Rabi model: bounds on ⟨σz⟩

A doublet (σz = ±1, σ₊ = σ₋† = |↑⟩⟨↓|) couples to an untruncated oscillator a. In units of a's quantum,
H = a†a + 0.25σz + 1.5(a + a†)(σ₊ + σ₋).
Enclose ⟨σz⟩ in the lowest of the states that H connects to |0,↑⟩ (no quanta).

Bounds are rounded outwards (lower ones down, upper ones up), and pivots are rounded down. Widths come from the printed numbers.

aσ₋ annihilates |0,↑⟩, and a†σ₋ and a†σ₊ alternately generate |0,↑⟩, |1,↓⟩, |2,↑⟩, |3,↓⟩, |4,↑⟩, …. In this chain d(n) = ⟨n|H|n⟩ and β(n) = ⟨n−1|H|n⟩², counting sites from 0.
|2j,↑⟩: d(2j) = 2j + 0.25, β(2j) = 2.25(2j).
|2j+1,↓⟩: d(2j+1) = (2j+1) − 0.25 = 2j + 0.75, β(2j+1) = 2.25(2j+1).
Thus d = 0.25, 0.75, 2.25, 2.75, 4.25, 4.75, 6.25, 6.75, … and β = 0, 2.25, 4.5, 6.75, 9, 11.25, 13.5, 15.75, ….

The lowest state is a trial state for H + εσz, whose lowest level therefore obeys E(ε) ≤ E(0) + ε⟨σz⟩. So E(0) is needed from above, and E(±ε) from below. The state ψ = (120, −200, 199, −181, 130, −90, 54, −31, 16, −8, 3) has Σψ² = 155968 and Σdψ² = 3600 + 30000 + 89102.25 + 90092.75 + 71825 + 38475 + 18225 + 6486.75 + 2112 + 560 + 92.25 = 350571, and the links subtract 2(24000√2.25 + 39800√4.5 + 36019√6.75 + 23530√9 + 11700√11.25 + 4860√13.5 + 1674√15.75 + 496√18 + 128√20.25 + 24√22.5) ≥ 702272, so ⟨H⟩ ≤ (350571 − 702272)/155968 ≤ −2.2549. Its own value of σz, (14400 − 40000 + 39601 − 32761 + 16900 − 8100 + 2916 − 961 + 256 − 64 + 9)/155968 ≈ −0.0500, is no bound.

For ε = 0.05, d(2j) = 2j + 0.3 and d(2j+1) = 2j + 0.7. For any weight q > 0, a link can lower the energy by at most qψ(n)² + (β/q)ψ(n−1)², by a completed square. So H ≥ diag R, with R(n) = d(n) − q(n) − β(n+1)/q(n+1) and q(0) = 0. The weights q(2j) = 0.9(2j) and q(2j+1) = 0.9(2j+1) give
R(2j) = 2j + 0.3 − 0.9(2j) − 2.5 = 0.2j − 2.2,
R(2j+1) = 2j + 0.7 − 0.9(2j+1) − 2.5 = 0.2j − 2.7.
Beyond site 10, R(n) ≥ R(11) = −1.7 ≥ x = −2.2582, so there the pivots of H − x, eliminated inwards by p(n) = d(n) − x − β(n+1)/p(n+1), are at least q(n). From q(11) = 9.9, rounding down:
p(10): 12.5582 − 24.75/9.9 → 10.0582
p(9): 10.9582 − 22.5/10.0582 → 8.7212
p(8): 10.5582 − 20.25/8.7212 → 8.2362
p(7): 8.9582 − 18/8.2362 → 6.7727
p(6): 8.5582 − 15.75/6.7727 → 6.2326
p(5): 6.9582 − 13.5/6.2326 → 4.7921
p(4): 6.5582 − 11.25/4.7921 → 4.2105
p(3): 4.9582 − 9/4.2105 → 2.8206
p(2): 4.5582 − 6.75/2.8206 → 2.165
p(1): 2.9582 − 4.5/2.165 → 0.8796
p(0): 2.5582 − 2.25/0.8796 → 0.0002
All are positive, so E(0.05) ≥ −2.2582.

For ε = −0.05, d(2j) = 2j + 0.2 and d(2j+1) = 2j + 0.8. The same q gives R(2j) = 0.2j − 2.3 and R(2j+1) = 0.2j − 2.6. Beyond site 10, R(n) ≥ R(11) = −1.6 ≥ x = −2.253, and from q(11) = 9.9:
p(10): 12.453 − 24.75/9.9 → 9.953
p(9): 11.053 − 22.5/9.953 → 8.7923
p(8): 10.453 − 20.25/8.7923 → 8.1498
p(7): 9.053 − 18/8.1498 → 6.8443
p(6): 8.453 − 15.75/6.8443 → 6.1518
p(5): 7.053 − 13.5/6.1518 → 4.8585
p(4): 6.453 − 11.25/4.8585 → 4.1374
p(3): 5.053 − 9/4.1374 → 2.8777
p(2): 4.453 − 6.75/2.8777 → 2.1073
p(1): 3.053 − 4.5/2.1073 → 0.9175
p(0): 2.453 − 2.25/0.9175 → 0.0006
So E(−0.05) ≥ −2.253.

Hence ⟨σz⟩ ≥ (−2.2582 + 2.2549)/0.05 = −0.066 and ⟨σz⟩ ≤ (−2.2549 + 2.253)/0.05 = −0.038. With more digits in the energies:
last site kept | ε | lower | upper | width/range of σz
5 | ±0.1 | −0.97 | 0.82 | 0.90
5 | ±0.01 | −8.9 | 8.8 | 8.9
5 | ±0.001 | −89 | 88 | 89
10 | ±0.1 | −0.067 | −0.037 | 0.015
10 | ±0.01 | −0.073 | −0.032 | 0.021
10 | ±0.001 | −0.24 | 0.14 | 0.19
17 | ±0.1 | −0.065 | −0.039 | 0.013
17 | ±0.01 | −0.0535 | −0.0509 | 0.0013
17 | ±0.001 | −0.05234 | −0.05208 | 1.3e-4

The curvature −E″(0) ≈ 0.25 adds about 0.25|ε| to the width at small ε, while errors in the energies are divided by |ε|. From the row with last site 17 and ε = ±0.001, −0.05234 ≤ ⟨σz⟩ ≤ −0.05208.